An off-centre donor in a flat parabolic wire and a perpendicular magnetic field

The confinement has ω_x = 0.5, and B = 2 lies along z. In effective atomic units and without spin, H = ½(p + A)² + 0.125(x − 0.5)² − 1/r, with A = (0, 2x). Enclose E, the lowest level, in the 2D continuum.

Bounds, including intermediate ones, are rounded outwards (lower ones down, upper ones up). Gaps and percentages come from the printed numbers.

Expanded, H = H₀ − 1/r with H₀ = ½p² + 2.125x² − 0.125x + 2x p_y + 0.03125. Its normal modes have Ω⁴ − 4.25Ω² = 0, or Ω = 0 and 2.062. So its spectrum starts at E₀ ≈ 1.031.

By the diamagnetic inequality, 0.4975(p + A)² − 1/r ≥ −2/0.995. The rest of H is at least 0.018, so E ≥ −1.993. Giving 0.027p² to the attraction puts its level n = 1/2 at −2/0.054. Then H₀ − 0.027p² has Ω⁴ − 4.0205Ω² = 0, or Ω = 0 and 2.005; and a classical minimum of −27/82, so it's at least 0.673. Together, E ≥ −36.365. From above, the trial function e^(−λr) with n, m = 1/2, 0 has ⟨H⟩ = 0.5λ² − 2λ + 0.03125 + (51/32)/λ², and λ = 2.3 gives E ≤ −1.622.

To prove E ≥ ε, show that H − ε has no negative eigenvalue. For a share t of the kinetic energy, write H − ε = [t(p² + λ²)/2 − 1/r] + W. The bracket is diagonal in the Sturmians, which are Coulomb functions with the common exponent λ and ⟨1/r⟩ = 1. Its entries are tλn − 1, with n = radial nodes + |m| + ½, so only the first few are negative. If W ≥ 0, then W ≥ WP(PWP)⁻¹PW for any projector P (Aronszajn), and with P on a few Sturmians that leaves a finite matrix. For one function φ, with w = ⟨s, Wφ⟩ on each Sturmian s, the determinant changes sign, so that one negative eigenvalue is lifted, if ⟨φ, Wφ⟩ + Σw²/(tλn − 1) < 0. Sturmians left out of a table have w = 0.

Take t = 0.052, λ = 20 and ε = −9.7. Then H₀ − 0.026p² has Ω⁴ − 4.029Ω² = 0, or Ω = 0 and 2.00724; and a classical minimum of −13/58, so it's at least 0.77948. That is at least ε + tλ²/2 = 0.7, so W ≥ 0. For the single Sturmian φ with n, m = 1/2, 0,
  Wφ = [9.48/r − 190.26875 + 2.125x² − 0.125x + 2x p_y]φ.
The table has each operator's element between s and φ at λ = 1. By scaling, w is their sum with the weights −190.26875/20 ≈ −9.5134, 2.125/20³ ≈ 2.6563e-4, −0.125/20² = −0.0003125 and 2/20 = 0.1, plus 9.48 for s = φ.
s (n, m) | overlap | x² | x | x p_y | w | tλn − 1 | w²/(tλn − 1)
1/2, 0 | 1/2 | 3/8 | 0 | 0 | 4.723 | −0.48 | −46.47
3/2, 0 | −1/2 | −9/8 | 0 | 0 | 4.756 | 0.56 | 40.39
3/2, 1 | 0 | 0 | 3√2/8 | 0 | −1.657e-4 | 0.56 | 4.9e-8
3/2, −1 | 0 | 0 | 3√2/8 | 0 | −1.657e-4 | 0.56 | 4.9e-8
5/2, 0 | 0 | 9/8 | 0 | 0 | 2.988e-4 | 1.6 | 5.6e-8
5/2, 1 | 0 | 0 | −√6/8 | 0 | 9.568e-5 | 1.6 | 5.7e-9
5/2, −1 | 0 | 0 | −√6/8 | 0 | 9.568e-5 | 1.6 | 5.7e-9
5/2, 2 | 0 | 5√6/16 | 0 | √6/8 | 0.03082 | 1.6 | 5.9e-4
5/2, −2 | 0 | 5√6/16 | 0 | −√6/8 | −0.03042 | 1.6 | 5.8e-4
7/2, 0 | 0 | −3/8 | 0 | 0 | −9.961e-5 | 2.64 | 3.8e-9
7/2, 2 | 0 | −√30/16 | 0 | 0 | −9.093e-5 | 2.64 | 3.1e-9
7/2, −2 | 0 | −√30/16 | 0 | 0 | −9.093e-5 | 2.64 | 3.1e-9
The last column and ⟨φ, Wφ⟩ = 4.723 add up to −1.4 < 0. That lifts the bracket's only negative entry, so E ≥ −9.7.

A mixture φ = Σ c·s does better, at t = 0.048, λ = 15 and ε = −5.4. Then H₀ − 0.024p² has Ω⁴ − 4.046Ω² = 0, or Ω = 0 and 2.011467; and a classical minimum of −3/23, so it's at least 0.87529. That covers ε + tλ²/2 = 0. With ⟨X⟩ for ⟨s, Xφ⟩ at λ = 15,
  w = ⟨s, Wφ⟩ = 14.28·n·c − 107.06875⟨1⟩ + 2.125⟨x²⟩ − 0.125⟨x⟩ + 2⟨x p_y⟩.
s (n, m) | c | ⟨1⟩ | ⟨x²⟩ | ⟨x⟩ | ⟨x p_y⟩ | w | tλn − 1 | w²/(tλn − 1)
1/2, 0 | 10 | 0.4333 | 0.002111 | 0 | 0 | 25.01 | −0.64 | −977.3
3/2, 0 | −3 | −0.63333 | −0.0076667 | 0 | 0 | 3.534 | 0.08 | 156.1
3/2, 1 | 0 | 0 | 0 | 0.04478 | 0 | −0.005598 | 0.08 | 3.9e-4
3/2, −1 | 0 | 0 | 0 | 0.04478 | 0 | −0.005598 | 0.08 | 3.9e-4
5/2, 0 | 0 | 0.2000 | 0.01033 | 0 | 0 | −21.39 | 0.8 | 571.9
5/2, 1 | 0 | 0 | 0 | −0.04219 | 0 | 0.005274 | 0.8 | 3.5e-5
5/2, −1 | 0 | 0 | 0 | −0.04219 | 0 | 0.005274 | 0.8 | 3.5e-5
5/2, 2 | 0 | 0 | 0.005670 | 0 | 0.3266 | 0.6652 | 0.8 | 0.55
5/2, −2 | 0 | 0 | 0.005670 | 0 | −0.3266 | −0.6412 | 0.8 | 0.51
7/2, 0 | 0 | 0 | −0.006111 | 0 | 0 | −0.01299 | 1.52 | 1.1e-4
7/2, 1 | 0 | 0 | 0 | 0.01155 | 0 | −0.001444 | 1.52 | 1.4e-6
7/2, −1 | 0 | 0 | 0 | 0.01155 | 0 | −0.001444 | 1.52 | 1.4e-6
7/2, 2 | 0 | 0 | −0.004361 | 0 | −0.1369 | −0.2831 | 1.52 | 0.053
7/2, −2 | 0 | 0 | −0.004361 | 0 | 0.1369 | 0.2645 | 1.52 | 0.046
9/2, 0 | 0 | 0 | 0.001333 | 0 | 0 | 0.002833 | 2.24 | 3.6e-6
9/2, 2 | 0 | 0 | 0.001054 | 0 | 0 | 0.002240 | 2.24 | 2.2e-6
9/2, −2 | 0 | 0 | 0.001054 | 0 | 0 | 0.002240 | 2.24 | 2.2e-6
Here Σ cw = 239.5 and the last column sums to −248.1. Their total is negative, so E ≥ −5.4.

Now P takes all Sturmians with n ≤ N. The upper bound is Rayleigh–Ritz's in the same shells, with its own λ, and both are checked in interval arithmetic.
N | functions | λ | t | lower | upper | gap/binding | seconds, given λ
1/2 | 1 | 20 | 0.052 | −9.7 | −1.62 | 2.9 | 0.02
3/2 | 4 | 15 | 0.049 | −4.7 | −1.64 | 1.1 | 0.02
5/2 | 9 | 12 | 0.051 | −2.9 | −1.76 | 0.40 | 0.02
9/2 | 25 | 10 | 0.053 | −2.01 | −1.785 | 0.080 | 0.02
13/2 | 49 | 10 | 0.052 | −1.833 | −1.7872 | 0.016 | 0.03
19/2 | 100 | 5 | 0.054 | −1.78797 | −1.787554 | 1.5e-4 | 0.03
27/2 | 196 | 6 | 0.054 | −1.7875830 | −1.78757566 | 2.6e-6 | 0.1
39/2 | 400 | 6 | 0.054 | −1.787576055 | −1.787576032 | 8.2e-9 | 0.4
With E₀ ≈ 1.0307764064, the binding energy obeys 2.818352438 ≤ E₀ − E ≤ 2.818352462, and relative gaps use its lower end. The earlier lower bounds fall short of the best upper one by 7.3% (diamagnetic inequality), 1230% (shared kinetic energy), 281% (one-function projection) and 128% (mixture). For a host like ZnO (mass 0.27, permittivity 8) the energy unit is 115 meV, so this level lies about 324 meV below E₀ at 535 T.

Perturbation theory from −2 adds 55/128 at first order, and −0.1753 (|m| = 0), −0.001282 (|m| = 1) and −0.2812 (|m| = 2) at second order. Its total, −2.028, is below the best lower bound by 8.5% of the binding energy.

Keeping only the lowest angular momenta, at N = 19/2 and the same λ, with t searched afresh:
max abs(m) | its weight in ψ at N = 39/2 (uncertified) | lower | upper
0 | 0.9740 | none found | −1.65
1 | 2.9e-4 | none found | −1.65
2 | 0.0246 | none found | −1.77
3 | 2.7e-5 | −2.06 | −1.779
4 | 0.0010 | −1.803 | −1.7868

The best Ritz function's moments (uncertified), with the first trial's in brackets, are ⟨1/r⟩ ≈ 4.29 (4.60), ⟨x²⟩ ≈ 0.143 (0.142), ⟨y²⟩ ≈ 0.147 (0.142), ⟨x⟩ ≈ 0.0125 (0) and ⟨L_z⟩ ≈ 0.00352 (0).

Varying the offset, which leaves E₀ the same:
offset | binding at least | at most
0.05 | 2.8485 | 2.8486
0.3 | 2.8378 | 2.8379
0.5 | 2.8183 | 2.8184
0.65 | 2.7973 | 2.7974

The lowest level of H + gx is concave in g, and its slope is the mean ⟨x⟩. So the chords between lower bounds at ±g and E ≤ −1.787576032 enclose that mean.
g | lower at g | lower at −g | mean ≥ | ≤
0.04 | −1.787155743 | −1.788157192 | 0.0105 | 0.0146
0.004 | −1.787526796 | −1.787626922 | 0.01230 | 0.01273
0.0004 | −1.787571057 | −1.787581069 | 0.01243 | 0.01260